Interpolating in the repulsion: masses 5/4, 1 and ∞ and charges −1, −0.8 and 1.1

In the 3D continuum (ħ = 1), three particles with masses 5/4, 1 and ∞ and charges −1, −0.8 and 1.1 have
H = 0.4p₁² + p₂²/2 + 0.8/r₁₂ − 1.1/r₁₃ − 0.88/r₂₃.
E is the bottom of the spectrum, with particle 3 fixed.

Final and intermediate bounds are rounded outwards (lower ones down, upper ones up), with their coefficients rounded in the safe direction. Gaps come from the printed bounds.

1. Bazley's bound. Without 0.8/r₁₂ the ground state is exp(−11r₁₃/8 − 0.88r₂₃), at −0.75625 − 0.3872 = −1.14345, and the next level is 0.2904 higher. That alone gives E ≥ −1.1435. The bare ground state has ⟨r₁₂⟩ = 3/(11/4) + 3/1.76 − (3·(11/8)² + 7·(11/8)·0.88 + 3·0.88²)/(2·2.255³) ≤ 2.078, so by Cauchy–Schwarz 0.8/r₁₂ is at least 0.8/2.078 times its projector. That lifts this one state and leaves the next level where it is.
E ≥ −1.14345 + min(0.8/2.078, 0.2904) ≥ −0.8531. Let E(c) be the energy with c/r₁₂ as the repulsion. The same value −0.85305 already bounds E(0.604), since 0.2904·2.078 ≤ 0.604, so the rest of the repulsion has gone unused.

2. A coupling at which nothing binds. Below the threshold, the deeper atom's energy, E(c) would be an eigenvalue (HVZ theorem), with an eigenfunction ψ. Following Lieb, take the inner product of its equation with r₁₃ψ. The p₁² term is positive by Hardy's inequality, particle 2's atom minus E(c) is positive, and particle 1's attraction gives minus its coupling. Adding the same for r₂₃ψ, c⟨(r₁₃ + r₂₃)/r₁₂⟩ is less than the sum of the attractive couplings, and it is at least c by the triangle inequality. At c = 1.1 + 0.88 = 1.98 no eigenvalue can lie below the threshold, so E(1.98) = −0.75625.

3. Chords. E(c) is an infimum of linear functions, so it lies above its chords. More is true: after the best dilation a state has √(−⟨H⟩) = (net attraction)/(2√(kinetic energy)), which is linear in c, so their supremum √(−E) is convex and lies below its chords.
On the chord from c = 0 to 1.98, E = E(0.8) gives the far end the weight 0.8/1.98 = 40/99:
E ≥ −(59/99)·1.14345 − (40/99)·0.75625 ≥ −0.9871,
E ≥ −((59/99)·√1.14345 + (40/99)·√0.75625)² ≥ −0.9775.
On the chord from c = 0.604 to 1.98, E = E(0.8) gives the far end the weight (0.8 − 0.604)/(1.98 − 0.604) = 49/344:
E ≥ −(295/344)·0.85305 − (49/344)·0.75625 ≥ −0.8393,
E ≥ −((295/344)·√0.85305 + (49/344)·√0.75625)² ≥ −0.8390.

4. A trial state. Any state's mean energy bounds E from above. Put r₁₂ = x + y, r₁₃ = x + z, r₂₃ = y + z, with volume r₁₂r₁₃r₂₃ dx dy dz. For the weight exp(−αx − βy − γz), let Π = αβγ. In units of 1/Π³, the overlap (the integral of 1) is 2(α + β + γ)(αβ + αγ + βγ) − 4Π, and the integral of 1/r₁₂ is 2α²β² + (α + β + γ)Π. By parts, ψ = e^(−F) has ⟨p²⟩ = ⟨∇²F⟩/2. Between two exponentials with exponents a, b and a′, b′ at a particle, its p² gives (a + b)(a′ + b′) − (ab′ + a′b)(1 − cos θ), with θ the angle there, and the integral of 1 − cos θ₁ is 4α²(β + γ). Take ψ = φ + 0.9χ, with φ = exp(−8r₁₃ − r₂₃) and χ = exp(3r₁₂ − 8r₁₃ − 7r₂₃).
φ² has (α, β, γ) = (16, 2, 18), Π = 576 and overlap 2·36·356 − 4·576 = 23328. 1/r₁₂ gives 2·32² + 20736 = 22784, 1/r₁₃ gives 2·288² + 20736 = 186624 and 1/r₂₃ gives 2·36² + 20736 = 23328.
Then p₁² gives 8·186624 = 1492992 and p₂² gives 23328. The kinetic energy is 0.4·1492992 + (1/2)·23328 = 608860.8 and the net attraction is −0.8·22784 + 1.1·186624 + 0.88·23328 = 207587.84.
φχ has (α, β, γ) = (13, 5, 24), Π = 1560 and overlap 2·42·497 − 4·1560 = 35508. 1/r₁₂ gives 2·65² + 65520 = 73970, 1/r₁₃ gives 2·312² + 65520 = 260208 and 1/r₂₃ gives 2·120² + 65520 = 94320. The three 1 − cos θ give 19604, 3700 and 41472.
Then p₁² gives 40·35508 + 24·19604 = 1890816 and p₂² gives 4·35508 + 3·3700 = 153132. The kinetic energy is 0.4·1890816 + (1/2)·153132 = 832892.4 and the net attraction is −0.8·73970 + 1.1·260208 + 0.88·94320 = 310054.4.
χ² has (α, β, γ) = (10, 8, 30), Π = 2400 and overlap 2·48·620 − 4·2400 = 49920. 1/r₁₂ gives 2·80² + 115200 = 128000, 1/r₁₃ gives 2·300² + 115200 = 295200 and 1/r₂₃ gives 2·240² + 115200 = 230400.
Then p₁² gives −3·128000 + 8·295200 = 1977600 and p₂² gives −3·128000 + 7·230400 = 1228800. The kinetic energy is 0.4·1977600 + (1/2)·1228800 = 1405440 and the net attraction is −0.8·128000 + 1.1·295200 + 0.88·230400 = 425072.
Relative to φ², the other two have the weights 1.8·(24/65)³ ≈ 0.09060792 and 0.81·(6/25)³ = 0.01119744. The sums are about 27104.3 for the norm, 700065 for the kinetic energy and 240441 for the attraction.
Multiplying the exponents by λ gives ⟨H⟩ ≤ 25.829λ² − 8.8709λ. At λ ≈ 0.1717, E ≤ −8.8709²/(4·25.829) ≤ −0.7616.

Result: −0.8390 ≤ E ≤ −0.7616. Relative to the threshold's magnitude, 0.75625, the gaps are 50.5% (no repulsion), 12.1% (Bazley), 29.8% (chord from 0), 28.5% (its square-root form), 10.3% (chord from 0.604) and 10.2% (square-root chord from 0.604). A large basis gives −0.7627 (uncertified), 0.0763 above the lower bound and 0.0011 below the upper. The last particle's binding energy is between 0.00535 and 0.0828.

Second case. Three particles with masses 5/4, 1 and ∞ and charges −1, −1.1 and 1.1 have
H = 0.4p₁² + p₂²/2 + 1.1/r₁₂ − 1.1/r₁₃ − 1.21/r₂₃.

1. Bazley's bound. Without 1.1/r₁₂ the ground state is exp(−11r₁₃/8 − 1.21r₂₃), at −0.75625 − 0.73205 = −1.4883, and the next level is 0.5490375 higher. That alone gives E ≥ −1.4883. The bare ground state has ⟨r₁₂⟩ = 3/(11/4) + 3/2.42 − (3·(11/8)² + 7·(11/8)·1.21 + 3·1.21²)/(2·2.585³) ≤ 1.703, so by Cauchy–Schwarz 1.1/r₁₂ is at least 1.1/1.703 times its projector.
E ≥ −1.4883 + min(1.1/1.703, 0.5490375) ≥ −0.9393. The same value −0.9392625 already bounds E(0.936), since 0.5490375·1.703 ≤ 0.936, so the rest of the repulsion has gone unused.

2. A coupling at which nothing binds. At c = 1.1 + 1.21 = 2.31 no eigenvalue can lie below the threshold, so E(2.31) = −0.75625.

3. Chords.
On the chord from c = 0 to 2.31, E = E(1.1) gives the far end the weight 1.1/2.31 = 10/21:
E ≥ −(11/21)·1.4883 − (10/21)·0.75625 ≥ −1.1398,
E ≥ −((11/21)·√1.4883 + (10/21)·√0.75625)² ≥ −1.1091.
On the chord from c = 0.936 to 2.31, E = E(1.1) gives the far end the weight (1.1 − 0.936)/(2.31 − 0.936) = 82/687:
E ≥ −(605/687)·0.9392625 − (82/687)·0.75625 ≥ −0.9175,
E ≥ −((605/687)·√0.9392625 + (82/687)·√0.75625)² ≥ −0.9164.

4. A trial state. Take ψ = φ + 0.9χ, with φ = exp(r₁₂ − 10r₁₃ − 4r₂₃) and χ = exp(2r₁₂ − 6r₁₃ − 10r₂₃).
φ² has (α, β, γ) = (18, 6, 28), Π = 3024 and overlap 2·52·780 − 4·3024 = 69024. 1/r₁₂ gives 2·108² + 157248 = 180576, 1/r₁₃ gives 2·504² + 157248 = 665280 and 1/r₂₃ gives 2·168² + 157248 = 213696.
Then p₁² gives −180576 + 10·665280 = 6472224 and p₂² gives −180576 + 4·213696 = 674208. The kinetic energy is 0.4·6472224 + (1/2)·674208 = 2925993.6 and the net attraction is −1.1·180576 + 1.1·665280 + 1.21·213696 = 791746.56.
φχ has (α, β, γ) = (13, 11, 30), Π = 4290 and overlap 2·54·863 − 4·4290 = 76044. 1/r₁₂ gives 2·143² + 231660 = 272558, 1/r₁₃ gives 2·390² + 231660 = 535860 and 1/r₂₃ gives 2·330² + 231660 = 449460. The three 1 − cos θ give 27716, 20812 and 86400.
Then p₁² gives 36·76044 + 26·27716 = 3458200 and p₂² gives 24·76044 + 18·20812 = 2199672. The kinetic energy is 0.4·3458200 + (1/2)·2199672 = 2483116 and the net attraction is −1.1·272558 + 1.1·535860 + 1.21·449460 = 833478.8.
χ² has (α, β, γ) = (8, 16, 32), Π = 4096 and overlap 2·56·896 − 4·4096 = 83968. 1/r₁₂ gives 2·128² + 229376 = 262144, 1/r₁₃ gives 2·256² + 229376 = 360448 and 1/r₂₃ gives 2·512² + 229376 = 753664.
Then p₁² gives −2·262144 + 6·360448 = 1638400 and p₂² gives −2·262144 + 10·753664 = 7012352. The kinetic energy is 0.4·1638400 + (1/2)·7012352 = 4161536 and the net attraction is −1.1·262144 + 1.1·360448 + 1.21·753664 = 1020067.84.
Relative to φ², the other two have the weights 1.8·(504/715)³ ≈ 0.6304432 and 0.81·(189/256)³ ≈ 0.3259497. The sums are about 144335 for the norm, 5847910 for the kinetic energy and 1649700 for the attraction.
Multiplying the exponents by λ gives ⟨H⟩ ≤ 40.517λ² − 11.429λ. At λ ≈ 0.1410, E ≤ −11.429²/(4·40.517) ≤ −0.8059.

Result: −0.9164 ≤ E ≤ −0.8059. Relative to the threshold's magnitude, 0.75625, the gaps are 90.2% (no repulsion), 17.6% (Bazley), 44.2% (chord from 0), 40.1% (its square-root form), 14.8% (chord from 0.936) and 14.6% (square-root chord from 0.936). A large basis gives −0.8113 (uncertified). The last particle's binding energy is between 0.0496 and 0.1602.